Anharmonic zero-point energy of BeF₂

In dimensionless normal coordinates q ∈ ℝ⁴, without rotational and Coriolis terms, model BeF₂ by H = Σωᵢ(pᵢ² + qᵢ²)/2 + V₃ + V₄ + 0.1Σqᵢ⁶, with pᵢ = −i∂ᵢ. In cm⁻¹, ω₁ = 1559 (Be–F stretch), ω₂ = 718 (Be–F stretch), ω₃ = 344 (bend) and ω₄ = 344 (bend), and

V₃ = −162q₁²q₂ − 23q₂³ + 85(q₂q₃² + q₂q₄²),
V₄ = 6q₁⁴ + 15q₁²q₂² − 27(q₁²q₃² + q₁²q₄²) + 1.1q₂⁴ − 11(q₂²q₃² + q₂²q₄²) + 6.2(q₃⁴ + q₄⁴) + 12q₃²q₄².

These are the leading terms, rounded, of a fit to B3LYP/def2-TZVPP gradients, and the sextic wall is added by hand. Bound the lowest eigenvalue E. All claims are about this model, not about experiment.

Bounds, including any figure marked "at least", are rounded outwards (lower ones down, upper ones up), and the threshold for t is rounded up. Widths and percentages come from the printed numbers.

The wall is needed. Without it, the potential along q = t(0, −1, 1, 0) is 531t² − 62t³ − 3.7t⁴, negative beyond t = 6.25, so a wave packet moved out there has arbitrarily low energy.

The harmonic ground state has energy 1482.5, plus ¾(6 + 1.1 + 12.4) + ¼(15 − 54 − 22 + 12) = 2.375 from V₄ and 0.75 from the wall. So E ≤ 1485.625. At second order, V₃'s mean slopes lower this by 30.5²/1436 = 0.648, and its three-quantum states by 4.464 (1.710 from q₁²q₂). The result, 1480.513, is no bound.

For polynomials Wᵢ(q), ‖(∂ᵢ + Wᵢ)ψ‖² ≥ 0 says that pᵢ² ≥ ∂ᵢWᵢ − Wᵢ². So E ≥ L if the potential plus Σωᵢ(∂ᵢWᵢ − Wᵢ²)/2 − L is a sum of squares. A semidefinite program finds W and Gram matrices of sizes 10, 6, 6, 2, 6, 2, 2 and 1, which are then made exact and checked. The slack is the distance from L to the best upper bound, 1480.40, relative to the 5.23 by which the harmonic state lies above that.

terms in Wᵢ | coefficients | L | slack | time
linear | 5 | 778.4 | 13400% | 100 ms
linear, and qᵢ², qᵢ³ | 10 | 1318.1 | 3100% | 100 ms
any quadratic (without qᵢ³) | 12 | 1070.9 | 7830% | 200 ms
cubic in qᵢ and one other mode | 28 | 1479.2 | 23% | 200 ms
any cubic | 28 | 1479.2 | 23% | 200 ms

Ritz's method gives E ≤ 1484.88 with up to 2 quanta (15 states), 1480.44 with up to 4 quanta (70 states), 1480.41 with up to 6 quanta (210 states) and 1480.40 with up to 14 quanta (3060 states).

The last certificate's largest terms are

W₁ ≈ 0.9977q₁ − 0.0816q₁q₂ − 0.0096q₁q₃² − 0.0096q₁q₄² + 0.0035q₁q₂²
W₂ ≈ 0.997q₂ − 0.0741 + 0.0713q₃² + 0.0713q₄² − 0.048q₁²
W₃ ≈ 1.0052q₃ + 0.0976q₂q₃ − 0.0282q₁²q₃ − 0.0133q₂²q₃ + 0.0128q₃³
W₄ ≈ 1.0052q₄ + 0.0976q₂q₄ − 0.0282q₁²q₄ − 0.0133q₂²q₄ + 0.0128q₄³

To first order, −162q₁²q₂ calls for 2·(−162)/3836 = −0.084 as the coefficient of q₁q₂ in W₁; the optimum has −0.082. The dual program is a relaxation: it minimizes the energy over moments of q that obey just these inequalities. The next table gives the fall in L when one Wᵢ alone is kept linear, and uncertified moments for linear W / cubic W / the best Ritz state.

mode | loss | ⟨q⟩ | ⟨q²⟩ | ⟨q⁴⟩
1 (1559) | 280 | 0 | 0.922 / 0.507 / 0.505 | 60.26 / 0.69 / 0.77
2 (718) | 120 | −0.034 / 0.043 / 0.043 | 0.959 / 0.513 / 0.512 | 27.68 / 0.78 / 0.79
3 (344) | 3.4 | 0 | 1.021 / 0.499 / 0.495 | 33.24 / 0.65 / 0.73
4 (344) | 3.4 | 0 | 1.021 / 0.499 / 0.495 | 33.24 / 0.65 / 0.73

Of the first row's slack, the second row (one-mode terms) removes 77%, and the fourth (those and pairs of modes) 99.83%. For this model of BeF₂, 1479.2 ≤ E ≤ 1480.40, a width of 0.081% of E. The harmonic value 1482.5 is too high by at least 2.1, and the second-order one is too high by at least 0.11. With the wall raised from 0.1, the same methods give [1480.6, 1481.9] (width 1.3) at 0.3 and [1483.9, 1486.9] (width 3.0) at 1.

Gaps and ratios use the printed bounds unless stated. Intermediate decimals and uncertified values are each rounded from full precision. The final lower bound is the row 'any cubic', and needs its whole certificate, not just the terms printed.